A donor in a parabolic dot and a tilted magnetic field

The dot has frequency 1 along an axis at sin²θ = 0.36 to z, and 4 across it, and B = 1 lies along z. In effective atomic units and without spin, H = ½(p + A)² + 5.3x² + 8y² + 3.2z² − 7.2xz − 1/r, with A = (−½y, ½x, 0). Enclose E, the lowest level with even parity under inversion, in the 3D continuum.

Bounds, including intermediate ones, are rounded outwards (lower ones down, upper ones up), and each ε up to which W ≥ 0 is proved is rounded down. Gaps and percentages come from the printed numbers.

Expanded, H = H₀ − 1/r with H₀ = ½p² + 5.425x² + 8.125y² + 3.2z² − 7.2xz + ½L_z. Its normal modes have Ω⁶ − 34Ω⁴ + 294.4Ω² − 256 = 0, or Ω = 0.9882, 3.643 and 4.444. So its spectrum in the sector starts at E₀ ≈ 4.538.

By the diamagnetic inequality, 0.2(p + A)² − 1/r ≥ −0.5/0.4. The rest of H is at least 3.503, so E ≥ 2.253. Giving 0.205p² to the attraction puts its level n = 1 at −0.5/0.41. Then H₀ − 0.205p² has Ω⁶ − 20.265Ω⁴ + 101.66Ω² − 48.392 = 0, or Ω = 0.7285, 2.717 and 3.515, so it's at least 3.480. Together, E ≥ 2.260. From above, the trial function e^(−λr) with nℓ, m = 1s, 0 has ⟨H⟩ = 0.5λ² − λ + 16.75/λ², and λ = 2.7 gives E ≤ 3.243.

To prove E ≥ ε, show that H − ε has no negative eigenvalue. For a share t of the kinetic energy, write H − ε = [t(p² + λ²)/2 − 1/r] + W. The bracket is diagonal in the Sturmians, which are Coulomb functions with the common exponent λ and ⟨1/r⟩ = 1. Its entries are tλn − 1, with n = radial nodes + ℓ + 1, so only the first few are negative. If W ≥ 0, then W ≥ WP(PWP)⁻¹PW for any projector P (Aronszajn), and with P on a few Sturmians that leaves a finite matrix. For one function φ, with w = ⟨s, Wφ⟩ on each Sturmian s, the determinant changes sign, so that one negative eigenvalue is lifted, if ⟨φ, Wφ⟩ + Σw²/(tλn − 1) < 0. Sturmians left out of a table have w = 0.

Take t = 0.241, λ = 3.5 and ε = 2.466. Then H₀ − 0.1205p² has Ω⁶ − 25.9265Ω⁴ + 168.971Ω² − 107.843 = 0, or Ω = 0.84521, 3.1283 and 3.9276, so it's at least 3.9505. That is at least ε + tλ²/2 = 3.942125, so W ≥ 0. For the single Sturmian φ with nℓ, m = 1s, 0, which L_z annihilates,
  Wφ = [2.6565/r − 8.591 + 5.425x² + 8.125y² + 3.2z² − 7.2xz]φ.
The table has each operator's element between s and φ at λ = 1. By scaling, w is their sum with the weights −8.591/3.5 ≈ −2.45457, 5.425/3.5³ ≈ 0.126531, 8.125/3.5³ ≈ 0.189504, 3.2/3.5³ ≈ 0.0746356 and −7.2/3.5³ ≈ −0.167930, plus 2.6565 for s = φ.
s (nℓ, m) | overlap | x² | y² | z² | xz | w | tλn − 1 | w²/(tλn − 1)
1s, 0 | 1 | 1 | 1 | 1 | 0 | 0.59260 | −0.1565 | −2.2439
2s, 0 | −√2/2 | −3√2/2 | −3√2/2 | −3√2/2 | 0 | 0.90691 | 0.687 | 1.1972
3s, 0 | 0 | √3 | √3 | √3 | 0 | 0.67666 | 1.5305 | 0.29916
3d, 2 | 0 | 3/2 | −3/2 | 0 | 0 | −0.094460 | 1.5305 | 0.00583
3d, 1 | 0 | 0 | 0 | 0 | −3/2 | 0.25190 | 1.5305 | 0.041459
3d, 0 | 0 | −√6/2 | −√6/2 | √6 | 0 | −0.20424 | 1.5305 | 0.027255
3d, −1 | 0 | 0 | 0 | 0 | 3/2 | −0.25190 | 1.5305 | 0.041459
3d, −2 | 0 | 3/2 | −3/2 | 0 | 0 | −0.094460 | 1.5305 | 0.00583
4s, 0 | 0 | −1/2 | −1/2 | −1/2 | 0 | −0.19534 | 2.374 | 0.016073
4d, 2 | 0 | −√6/4 | √6/4 | 0 | 0 | 0.038563 | 2.374 | 6.26e-4
4d, 1 | 0 | 0 | 0 | 0 | √6/4 | −0.10284 | 2.374 | 0.00445
4d, 0 | 0 | 1/2 | 1/2 | −1 | 0 | 0.083382 | 2.374 | 0.00293
4d, −1 | 0 | 0 | 0 | 0 | −√6/4 | 0.10284 | 2.374 | 0.00445
4d, −2 | 0 | −√6/4 | √6/4 | 0 | 0 | 0.038563 | 2.374 | 6.26e-4
The last column and ⟨φ, Wφ⟩ = 0.59260 add up to −0.0040 < 0. That lifts the bracket's only negative entry, so E ≥ 2.466.

Now P takes all Sturmians with n ≤ N. The upper bound is Rayleigh–Ritz's in the same shells, with its own λ, and both are checked in interval arithmetic.
N | functions | λ | t | lower | upper | gap/binding | seconds, given λ
1 | 1 | 3.5 | 0.241 | 2.467 | 3.25 | 0.39 | 0.02
2 | 2 | 4.5 | 0.163 | 2.499 | 2.86 | 0.18 | 0.02
3 | 8 | 4 | 0.1934 | 2.524 | 2.641 | 0.059 | 0.03
5 | 29 | 4 | 0.1913 | 2.5470 | 2.5586 | 0.0058 | 0.05
7 | 72 | 6 | 0.09773 | 2.55005 | 2.55163 | 8.0e-4 | 0.1
10 | 190 | 6 | 0.0977 | 2.550591 | 2.550668 | 3.9e-5 | 0.6
14 | 504 | 6 | 0.0977 | 2.5506210 | 2.5506248 | 1.9e-6 | 5
With E₀ ≈ 4.53778679, the binding energy obeys 1.9871619 ≤ E₀ − E ≤ 1.9871658, and relative gaps use its lower end. The earlier lower bounds fall short of the best upper one by 15% (diamagnetic inequality), 15% (shared kinetic energy) and 4.3% (one-function projection).

Keeping only the lowest angular momenta, at N = 10 and the same λ, with t searched afresh:
max ℓ | its weight in ψ at N = 14 (uncertified) | lower | upper
0 | 0.9523 | 2.521 | 2.78
2 | 0.0448 | 2.5485 | 2.575
4 | 0.0027 | 2.55041 | 2.5534
6 | 2.0e-4 | 2.550581 | 2.55094

At N = 10 and λ = 6, a small t leaves more Sturmians with tλn < 1, and a large t makes W ≥ 0 fail sooner:
t | 1/(tλ) | W ≥ 0 is proved up to ε = | lower
0.01 | 16.7 | 4.334 | none found
0.02 | 8.33 | 4.131 | 2.5443
0.05 | 3.33 | 3.522 | 2.54983
0.0977 | 1.71 | 2.5507 | 2.550591
0.19 | 0.877 | 0.661 | 0.66

The best Ritz function's moments (uncertified), with the first trial's in brackets, are ⟨1/r⟩ ≈ 2.26 (2.70), ⟨x²⟩ ≈ 0.154 (0.137), ⟨y²⟩ ≈ 0.105 (0.137), ⟨z²⟩ ≈ 0.192 (0.137), ⟨xz⟩ ≈ 0.0643 (0) and ⟨L_z⟩ ≈ −0.00948 (0).

Other levels, bounded the same way:
sector | level | lower | upper | level − E ≥ | ≤
odd ℓ | 1 | 4.5270 | 4.5287 | 1.9763 | 1.9781

Varying B:
B | E₀ | binding at least | at most
0.35 | 4.505 | 1.9804 | 1.9805
0.7 | 4.519 | 1.9832 | 1.9833
1 | 4.538 | 1.9871 | 1.9872
1.4 | 4.574 | 1.9943 | 1.9944